Ground-state energy in 4 dimensions of matter with the softened repulsion 1/(r² + 2)^(5/2)

Identical classical particles lie in 4 dimensions at mean density 1, with the pair energy v(r) = 1/(r² + 2)^(5/2). Bound e₀, the infimum of the energy per particle e over all periodic configurations, with any cell and any number of particles in it.

Bounds are rounded outwards (lower ones down, upper ones up). Gaps come from the printed bounds, and shares of the slack are rounded so that they add up.

The potential is a mixture of Gaussians, v = ∫ exp(−τr²) dμ with dμ = τ^(3/2) exp(−2τ) dτ/Γ(5/2). Each is positive and has a positive transform, so it contributes at least the larger of 0 and [(π/τ)² − 1]/2. So split v at τ = π into the narrow part s and the wide part w, with ŵ(k) = ∫₀^π (π/τ)² exp(−π²k²/τ) dμ. Poisson summation gives
e = b + ½ Σ n s(r) + ½ Σ m ŵ(k),
where n is the mean number of partners at distance r, m ≥ 0 is the Bragg intensity at |k| > 0 (1 for each reciprocal vector of a lattice), and transforms use exp(−2πik·x). Both sums are nonnegative, as in Onsager's argument, so e₀ ≥ b = [ŵ(0) − w(0)]/2 ≈ (9.3014977 − 0.1718624)/2, which rounds down to 4.5648176.

Crystals, with both sums taken over all shells and their tails bounded:
crystal | first two r (n) | ½ Σ n s | first two k (m) | ½ Σ m ŵ | e, at most
D₄ | 1.189 (24), 1.682 (24) | 0.000374 | 1.189 (24), 1.682 (24) | 0.001913 | 4.567105
A₄* | 1.094 (10), 1.34 (20) | 0.000415 | 1.156 (20), 1.636 (30) | 0.002234 | 4.567467
A₄ | 1.156 (20), 1.636 (30) | 0.000410 | 1.094 (10), 1.34 (20) | 0.002413 | 4.567641
ℤ⁴ | 1 (8), 1.414 (24) | 0.000578 | 1 (8), 1.414 (24) | 0.004365 | 4.569761

The sums can't both be small. For any radial Schwartz function g, Σ n g(r) − Σ m ĝ(k) = ĝ(0) − g(0), so g ≤ s and ĝ ≥ −ŵ give Cohn and Kumar's bound e₀ ≥ b + [ĝ(0) − g(0)]/2. One shell, the same in r and k, satisfies this identity for every cubic in x = πr² times e⁻ˣ if x² − 6x + 6 = 0 and n = m = eˣ/(x − 1). The larger root is x = 4.732, so r = 1.2273 and n = 30.42. A cubic can thus gain at most (30.42/2)(2.244×10⁻⁵ + 0.0001072), which rounds up to 0.00198. With x = πr² and y = πk², the transform takes x, x², x³ times e⁻ˣ to 2 − y, 6 − 6y + y², 24 − 36y + 12y² − y³ times e⁻ʸ. So
g = (−0.00927 − 0.000482x + 0.00184x² − 0.000256x³) e⁻ˣ has
ĝ = (−0.005338 − 0.001342y − 0.001232y² + 0.000256y³) e⁻ʸ.
Interval arithmetic proves both inequalities for this pair, which gains 0.001966: e₀ ≥ 4.56678.

Optimized polynomials, verified in the same way. Gaps are relative to the correlation energy, 0.08548, by which the upper bound undercuts the 4.65258 of uncorrelated particles. The shells (uncertified) are the first with a weight over 0.001 in the relaxed optimum, the cheapest n, m ≥ 0 that obey Poisson's formula to that degree. No configuration need have them.
degree | r (n) | k (m) | lower bound | gap | seconds
3 | 1.227 (30.4) | 1.227 (30.4) | 4.566789 | 0.37% | 0.07
7 | 1.207 (26.9), 1.938 (101) | 1.206 (26.9), 1.938 (101) | 4.566965 | 0.16% | 0.1
11 | 1.204 (26.5), 1.904 (83.1) | 1.204 (26.5), 1.904 (83.1) | 4.566982 | 0.14% | 0.1
19 | 1.204 (26.4), 1.891 (76.1) | 1.204 (26.4), 1.891 (76.1) | 4.566987 | 0.14% | 0.2
31 | 1.204 (26.4), 1.89 (75.7) | 1.204 (26.4), 1.89 (75.7) | 4.566987 | 0.14% | 0.3
So 4.566987 ≤ e₀ ≤ 4.567105.

On the D₄ crystal, the slack n (s − g)/2 or m (ŵ + ĝ)/2 of the last g is shared as 3.5% at r = 1.189, 35.1% at r = 1.682, 6.4% at r = 2.06, 6.2% at k = 1.189, 41.3% at k = 1.682, 6.8% at k = 2.06 and 0.7% farther out.

With the g of degree 31, Σ n (s − g) is at most twice the gap of 0.000118 in any configuration at least as good as the best crystal here. For r ≤ 0.95, s − g ≥ 0.00028, so a particle averages at most 0.85 partners there, where an ideal gas has 4.0.